Building a superpotential for a well behind a barrier in two dimensions, one function at a time

In the continuum in two dimensions, H = −∇² + V(r) (ħ = 1, mass ½), with V(r) = 3(r − 3)e^(−r). Bound the lowest level E with m = 0 by factorizing H. Errors are relative to the binding energy.

Bounds are rounded outwards (lower ones down, upper ones up). Errors come from the printed numbers, unless stated otherwise.

For m = 0 and any φ(r), let A = d/dr − 1/(2r) + φ. On reduced radial functions H = A†A + L, where L = V + φ′ + φ/r − φ², so E ≥ inf L (Barta), as A†A ≥ 0. If the solution of Au = 0 has a finite norm and energy, it gives the upper bound ⟨L⟩. Maximizing inf L is a convex problem. Of 27 candidate terms, each step adds the one that does best and can be rounded and proved in interval arithmetic, with near ties going to the shorter formula. A few of the others, picked by rank, are compared with it, using unrounded and uncertified optima. The tables give each step's bounds, L at a few radii, and the time to round and prove the lower bound. Errors are measured from the middle of the node count's interval.

1. Alone, r e^(−r) leaves an error of 12%. Using r/√(0.25 + r²) instead would make it 1.1 times as large, and using r/(1 + r²) instead would make it 2.3 times as large. With φ = 3.2r e^(−r), L = −2.6e^(−r) − 0.2r e^(−r) − 10.24r²e^(−2r) ≥ −2.61, tightest at r ≈ 0 and 0.63.
2. Adding r e^(−r²) removes 38% of the error. That gain would be 87% as large with r/√(4 + r²), under 1% with 1/√r and under 1% with a constant. With φ = 5.3r e^(−r) − 1.4r e^(−r²), L = 1.6e^(−r) − 2.3r e^(−r) − 28.09r²e^(−2r) − 2.8e^(−r²) + 2.8r²e^(−r²) + 14.84r²e^(−r(1 + r)) − 1.96r²e^(−2r²) ≥ −2.5, tightest at r ≈ 0.52.
3. Adding r/√(4 + r²) removes 80% of the error. That gain would be 97% as large with r e^(−0.5r), under 1% with 1/√r and under 1% with a constant. With φ = 3.5r e^(−r) − 0.56r e^(−r²) + 0.768r/√(4 + r²), L = 1.536/√(4 + r²) − 0.589824r²/(4 + r²) − 0.768r²/(4 + r²)^(3/2) − 2e^(−r) − 0.5r e^(−r) − 5.376r²e^(−r)/√(4 + r²) − 12.25r²e^(−2r) − 1.12e^(−r²) + 1.12r²e^(−r²) + 0.86016r²e^(−r²)/√(4 + r²) + 3.92r²e^(−r(1 + r)) − 0.3136r²e^(−2r²) ≥ −2.357, tightest at r ≈ 0.53 and 1.4.
4. Adding r/√(1 + r²) removes 53% of the error. That gain would be 87% as large with r e^(−2r). With φ = 3.68r e^(−r) + 0.17r e^(−r²) + 4.09r/√(4 + r²) − 2.563r/√(1 + r²), φ′ = 3.68(1 − r)e^(−r) + 0.17(1 − 2r²)e^(−r²) + 16.36/(4 + r²)^(3/2) − 2.563/(1 + r²)^(3/2) and L ≥ −2.338, tightest at r ≈ 0, 0.41 and 1.2.

A validated node count gives −2.321235 < E < −2.321234.
step | lower | error | upper | error | L(0.05) | L(0.3) | L(0.66) | L(1.2) | L(2) | time
1 | −2.61 | 12% | u ∉ L² | – | −2.51 | −2.48 | −2.60 | −2.19 | −1.16 | 10 ms
2 | −2.5 | 7.7% | u ∉ L² | – | −1.41 | −2.29 | −2.44 | −2.36 | −2.17 | 30 ms
3 | −2.357 | 1.5% | −2.3163 | 0.21% | −2.298 | −2.318 | −2.349 | −2.348 | −2.098 | 80 ms
4 | −2.338 | 0.72% | −2.32076 | 0.020% | −2.305 | −2.330 | −2.326 | −2.337 | −2.197 | 0.1 s

Refitting without one term multiplies the final unrounded error by 42 (r e^(−r)), 1.2 (r e^(−r²)), 2.6 (r/√(4 + r²)) and 2.2 (r/√(1 + r²)). At step 2 the dual optimum (uncertified), the lowest-energy distribution that these terms can't rule out, puts probabilities 0.905 and 0.095 at r ≈ 0.558 and 1.51. Its ⟨r⟩ ≈ 0.648 and ⟨V⟩ ≈ −3.89 compare with the true 0.745 and −3.76.